The order of the low levels of LiHeH⁴⁺ (line, R = 2 bohr)

Two electrons move in the continuum around fixed nuclei: Li, He and H lie on a line in that order, with spacing R, where R = 2. In atomic units Ĥ = h₁ + h₂ + 1/r₁₂, with h = −∇²/2 − 3/r_Li − 2/r_He − 1/r_H. Energies omit the nuclear repulsion, 2/2 + 6/2 + 3/4 = 4.75. The point group is C∞v, of whose rotations about the z axis only multiples of 45° are used to sort the states. Levels are numbered 1¹Σ⁺, 2¹Σ⁺, … in each sector. How much of their order can be proved?

Bounds are rounded outwards (lower ones down, upper ones up). Gaps come from the printed numbers.

The states of h below −1.39 are counted by the eigenvalues above 1 of its Birman–Schwinger kernel. Expanding that in 1518 Sturmians, with a bound on the rest, shows that eigenvalue number 13 is at most 0.96, so there are only 12: 6×σ + 2×π + δ. Gaussian orbitals |i⟩ approximate those, and 2×π + 5×σ more allow for correlation. Bounds on their residuals prove h ≥ Σ eᵢ|i⟩⟨i| − 1.39(1 − P), where P projects on all 21. These are the main ones used below, with their radius about the centre of charge, their mean inverse distance from each kind of centre (which shows where they sit) and their e:

orbital | √⟨r²⟩ | ⟨1/r_Li⟩ | ⟨1/r_He⟩ | ⟨1/r_H⟩ | e
1σ | 1.42 | 2.98 | 0.51 | 0.25 | −5.763
2σ | 1.03 | 0.57 | 2.01 | 0.48 | −3.994
3σ | 1.94 | 0.65 | 0.73 | 0.70 | −2.372
1π | 1.79 | 0.73 | 0.58 | 0.30 | −2.357
4σ | 2.4 | 0.61 | 0.65 | 0.50 | −2.064

Without repulsion a configuration has its bare energy, the sum of its e. A state with an electron outside P is only known to lie above −5.763 − 1.39 = −7.153, a ceiling on every bound from these orbitals. Bazley's projection restores part of the repulsion: by Cauchy–Schwarz, 1/r₁₂ is at least the operator that is (Q r₁₂ Q)⁻¹ on a set Q of configurations and 0 elsewhere, so that replacement lowers every level. Here Q holds all 441 products, and the true Ĥ in the same space gives upper bounds (9.9 s). Each gap is relative to the level's distance below the one-electron ion at −5.762.

level | leading configuration (uncertified) | its bare energy | lower | upper | gap
1¹Σ⁺ | (1σ)² 91% | −5.763 − 5.763 = −11.526 | −9.988 | −9.837 | 3.7%
1³Σ⁺ | 1σ 2σ over 99% | −5.763 − 3.994 = −9.757 | −9.242 | −9.236 | 0.17%
2¹Σ⁺ | 1σ 2σ 92% | −5.763 − 3.994 = −9.757 | −9.191 | −9.164 | 0.79%
2³Σ⁺ | 1σ 3σ 77% | −5.763 − 2.372 = −8.135 | −7.710 | −7.702 | 0.41%
3¹Σ⁺ | 1σ 3σ 67% | −5.763 − 2.372 = −8.135 | −7.690 | −7.677 | 0.68%
1³Π | 1σ 1π 90% | −5.763 − 2.357 = −8.120 | −7.534 | −7.512 | 1.3%
1¹Π | 1σ 1π 84% | −5.763 − 2.357 = −8.120 | −7.508 | −7.476 | 1.9%
3³Σ⁺ | 1σ 4σ 82% | −5.763 − 2.064 = −7.827 | −7.337 | −7.318 | 1.2%
4¹Σ⁺ | 1σ 4σ 66% | −5.763 − 2.064 = −7.827 | −7.280 | −7.233 | 3.2%

The same calculation puts every other level at −7.153 or above, so exactly 4·1 + 1·2 + 3·3 + 1·6 = 21 states lie lower, counting each level's spin and spatial degeneracy. The proved order is 1¹Σ⁺ < 1³Σ⁺ < 2¹Σ⁺ < 2³Σ⁺ < 3¹Σ⁺ < 1³Π < 1¹Π < 3³Σ⁺ < 4¹Σ⁺.

Separate Temple–Lehmann bounds with correlated Gaussians narrow 1¹Σ⁺ to [−9.8494515, −9.8494161], 1³Σ⁺ to [−9.2369606, −9.2369377] and 1³Π to [−7.521643, −7.520867].

Where one configuration makes up at least half of both a triplet and a singlet of the same symmetry, the best of these enclosures test Hund's rule. The means are those of the pure configuration in each spin:

configuration | levels | ⟨r₁₂⟩ | ⟨1/r₁₂⟩ | singlet − triplet | lower level
1σ 2σ | 1³Σ⁺, 2¹Σ⁺ | 2.06, 2.02 | 0.529, 0.582 | [0.0459377, 0.0729606] | triplet
1σ 3σ | 2³Σ⁺, 3¹Σ⁺ | 2.50, 2.44 | 0.543, 0.652 | [0.012, 0.033] | triplet
1σ 1π | 1³Π, 1¹Π | 1.80, 1.71 | 0.668, 0.763 | [0.012867, 0.045643] | triplet
1σ 4σ | 3³Σ⁺, 4¹Σ⁺ | 2.54, 2.52 | 0.490, 0.571 | [0.038, 0.104] | triplet